The mixture A₃B₂C in a three-dimensional trap, with Gaussian forces

Three bosons A of mass 1, two bosons B of mass 6 and one particle C of mass 4 move in ℝ³, each with p²/2m + ½mx² (ħ = ω = 1). A pair at distance r has V = −2 exp(−r²) for AA, V = exp(−r²) for AB, V = 2 exp(−r²) for AC, V = exp(−r²) for BB and V = 4 exp(−r²) for BC. E is the ground-state energy.

Bounds, including those on the pairs' levels, are rounded outwards (lower ones down, upper ones up). The gap and percentages come from the printed numbers.

The total mass is 3 + 12 + 4 = 19. Post's identity makes H − 3/2 a sum of pair terms ½wp² + ½kr² + V, with k = mm′/19 and w = (m + m′)²/(19mm′). Bazley's projection certifies their levels.
pair | number | k | w | √(wk) | first order | level ≥
AA | 3 | 1/19 | 4/19 | 0.10526 | 0.1579 − 0.3849 | −0.8188
AB | 6 | 6/19 | 49/114 | 0.3684 | 0.5526 + 0.3136 | 0.7996
AC | 3 | 4/19 | 25/76 | 0.26316 | 0.3947 + 0.5926 | 0.7134
BB | 1 | 36/19 | 4/19 | 0.6316 | 0.9474 + 0.6495 | 1.5600
BC | 2 | 24/19 | 25/114 | 0.5263 | 0.7895 + 2.3722 | 2.2807
So E ≥ 1.5 − 3 × 0.8188 + 6 × 0.7996 + 3 × 0.7134 + 1.5600 + 2 × 2.2807 = 12.1028.

The internal kinetic energy of A₃ and B₂ can be reshared, since any normalized mix of pᵢ − P/N, pⱼ − P′/N′ and two species' relative momentum is conjugate to r, with P and P′ their total momenta. A share s from N bosons of total mass M gives like pairs w = 4s/M, and n unlike pairs √w = Σ√(s(N − 1)²/Mn) + √((M + M′)²/19MM′n). A gives 0.771 (was 3/19) to AA, 0.161 (was 12/19) to AB and 0.068 (was 4/19) to AC; B gives 0.13 (was 3/19) to AB, 0.727 (was 12/19) to BB and 0.143 (was 4/19) to BC (0.70 s to optimize).
pair | w, rounded down | √(wk) | first order | level ≥
AA | 0.771 × 4/3 ≥ 1.0280 | 0.2326 | 0.3489 − 0.1585 | 0.0238
AB | [√(0.161 × 2/9) + √(0.13 × 1/72) + √(25/456)]² ≥ 0.21695 | 0.2617 | 0.3926 + 0.4043 | 0.6894
AC | [√(0.068 × 4/9) + √(49/684)]² ≥ 0.19491 | 0.2026 | 0.3039 + 0.7276 | 0.6475
BB | 0.727 × 1/3 ≥ 0.24233 | 0.6776 | 1.0164 + 0.6322 | 1.6127
BC | [√(0.143 × 1/24) + √(8/57)]² ≥ 0.20414 | 0.5078 | 0.7617 + 2.4095 | 2.2643
Now E ≥ 1.5 + 3 × 0.0238 + 6 × 0.6894 + 3 × 0.6475 + 1.6127 + 2 × 2.2643 = 13.7916.

From above take exp(−½Σar²), with a = 0.25 for AA, 0.19 for AB, 0.039 for AC, 1.5 for BB and 0.41 for BC. A pair has ⟨r²⟩ = (3/2)R and ⟨exp(−r²)⟩ = (1 + R)^(−3/2), where R is its resistance in a network of conductances a. Modes within A have stiffness 3 × 0.25 + 2 × 0.19 + 1 × 0.039 = 1.169 and within B have stiffness 3 × 0.19 + 2 × 1.5 + 1 × 0.41 = 3.98. Energies are rounded up.
pair | R | (3/4)a(1/m + 1/m′) | (3/4)kR | ⟨V⟩ | all such pairs
AA | 2/1.169 ≈ 1.711 | 0.3750 | 0.0676 | −0.4480 | −0.0162
AB | (2/3)/1.169 + (1/2)/3.98 + 1/1.242 ≈ 1.501 | 0.1663 | 0.3555 | 0.2529 | 4.6482
AC | (2/3)/1.169 + 1/0.5939 ≈ 2.254 | 0.0366 | 0.3559 | 0.3408 | 2.1999
BB | 2/3.98 ≈ 0.5025 | 0.3750 | 0.7141 | 0.5430 | 1.6321
BC | (1/2)/3.98 + 1/0.9261 ≈ 1.2054 | 0.1282 | 1.1420 | 1.2214 | 4.9832
With the centre of mass, E ≤ 14.9472.

So 13.7916 ≤ E ≤ 14.9472. The gap 1.1556 is 17% of the trial state's Σ|⟨V⟩| = 6.87, and resharing closed 59% of Post's. Gaussians of the unrounded widths overshoot the reshared levels by totals of 0.1393 for AA, 0.1645 for AB, 0.3422 for AC, 0.0061 for BB and 0.4522 for BC, leaving 0.0513 for the trial state's extra kinetic energy and rounding. Repulsion wins, as E is above the free 9.

Changing only AB gives:
V for AB | A's share to AB | Post | reshared | upper
−exp(−r²) | 0.429 | 8.315 | 9.562 | 10.836
0.5 exp(−r²) | 0.196 | 11.456 | 13.060 | 14.122
2 exp(−r²) | 0.172 | 12.987 | 14.681 | 16.298